Two equal rooms joined by two doors

The hard box 0 < x < 8, 0 < y < 8 has a thin hard wall at x = 4, open for 0 < y < 1 and 5 < y < 8. Bound the lowest levels of the continuum −∇².

Bounds, including those on the lowest level's shift, are rounded outwards (lower ones down, upper ones up). Gaps and the shift come from the printed numbers.

Without the wall, the first levels are π²/32 = 0.3084 and 5π²/64 = 0.7711. With the doors shut, the first is 5π²/64 = 0.7711. At energy E, the mode sin qy with q = mπ/8 has κ = √(q² − E), and with unit value at the wall and zero at both ends, its slope drops there by D = 2κ coth 4κ.

Weinstein's method lowers the levels by relaxing ψ = 0 on the wall to the single condition ∫gψ dy = 0. Take g = −1 on (1, 1.25), 2 on (1.25, 4.75) and 12 on (4.75, 5), so that G = ∫g sin qy dy = [−cos(q) + 3 cos(5q/4) + 10 cos(19q/4) − 12 cos(5q)]/q. At E = 0.637:

m | κ | D | G | G²/D ≤
1 | 0.69483i | −3.667 | 8.687 | −20.57
2 | 0.1419i | 0.4451 | 1.439 | 4.66
3 | 0.86655 | 1.736 | −2.924 | 4.93
4 | 1.353 | 2.706 | 1.705 | 1.08
5 | 1.794 | 3.588 | −0.408 | 0.05
6 | 2.217 | 4.434 | −3.722 | 3.13
7 | 2.6305 | 5.261 | 0.829 | 0.14
8 | 3.0385 | 6.077 | 1.212 | 0.25
9 | 3.443 | 6.886 | −2.618 | 1.00
10 | 3.845 | 7.690 | 0.666 | 0.06

The later terms add at most 5.05, for a total of at most −0.22. A negative total means that the constraint removes the one level below E, so λ₁ ≥ 0.637. From above, let ψ solve −∇²ψ = Eψ in each room. Across the doors it is piecewise linear, with 0 at the ends and 0 at 0.5, 5 at 5.5 and 6 at 6.5. Its transform is F = [−10 sin(5q) + 9 sin(11q/2) + 5 sin(13q/2)]/q². At E = 0.665:

m | κ | D | F | F²D ≤
1 | 0.7147i | −4.919 | 6.629 | −216.1
2 | 0.2194i | 0.3645 | −9.505 | 33.0
3 | 0.8502 | 1.704 | 7.556 | 97.3
4 | 1.3425 | 2.685 | −2.907 | 22.7
5 | 1.786 | 3.572 | −1.044 | 3.9
6 | 2.2106 | 4.421 | 2.239 | 22.2
7 | 2.625 | 5.250 | −1.111 | 6.5
8 | 3.034 | 6.068 | −0.405 | 1.0
9 | 3.439 | 6.878 | 0.807 | 4.5
10 | 3.8414 | 7.683 | −0.111 | 0.1

The later terms add at most 23.6, for a total of at most −1.3. This has the sign of ∫|∇ψ|² − Eψ², so λ₁ ≤ 0.665. With several functions of each kind the sums become matrices, whose negative eigenvalues count the levels. The first row below starts afresh, with a constant g on each piece of wall and a single hat function in each door, and later rows subdivide these, most finely near the wall's tips. Levels that the first row already fixes to within 0.05% are left out.

functions g, ψ | λ₁ | λ₃ | λ₅ | λ₁'s gap/shift | time
1, 2 | 0.567 to 0.690 | 0.94 to 1.08 | 1.54 to 1.78 | 105% | 0.1 s
6, 5 | 0.649 to 0.660 | 1.051 to 1.063 | 1.747 to 1.766 | 9.4% | 0.2 s
12, 12 | 0.6531 to 0.6556 | 1.055 to 1.058 | 1.750 to 1.755 | 2.1% | 0.3 s
22, 27 | 0.65411 to 0.65435 | 1.056 to 1.057 | 1.752 to 1.753 | 0.21% | 0.3 s

The shift of λ₁ from the shut room is 0.1167 to 0.1170, and the table divides by the first. This shift is also the splitting from the lowest odd state, since that ignores the doors.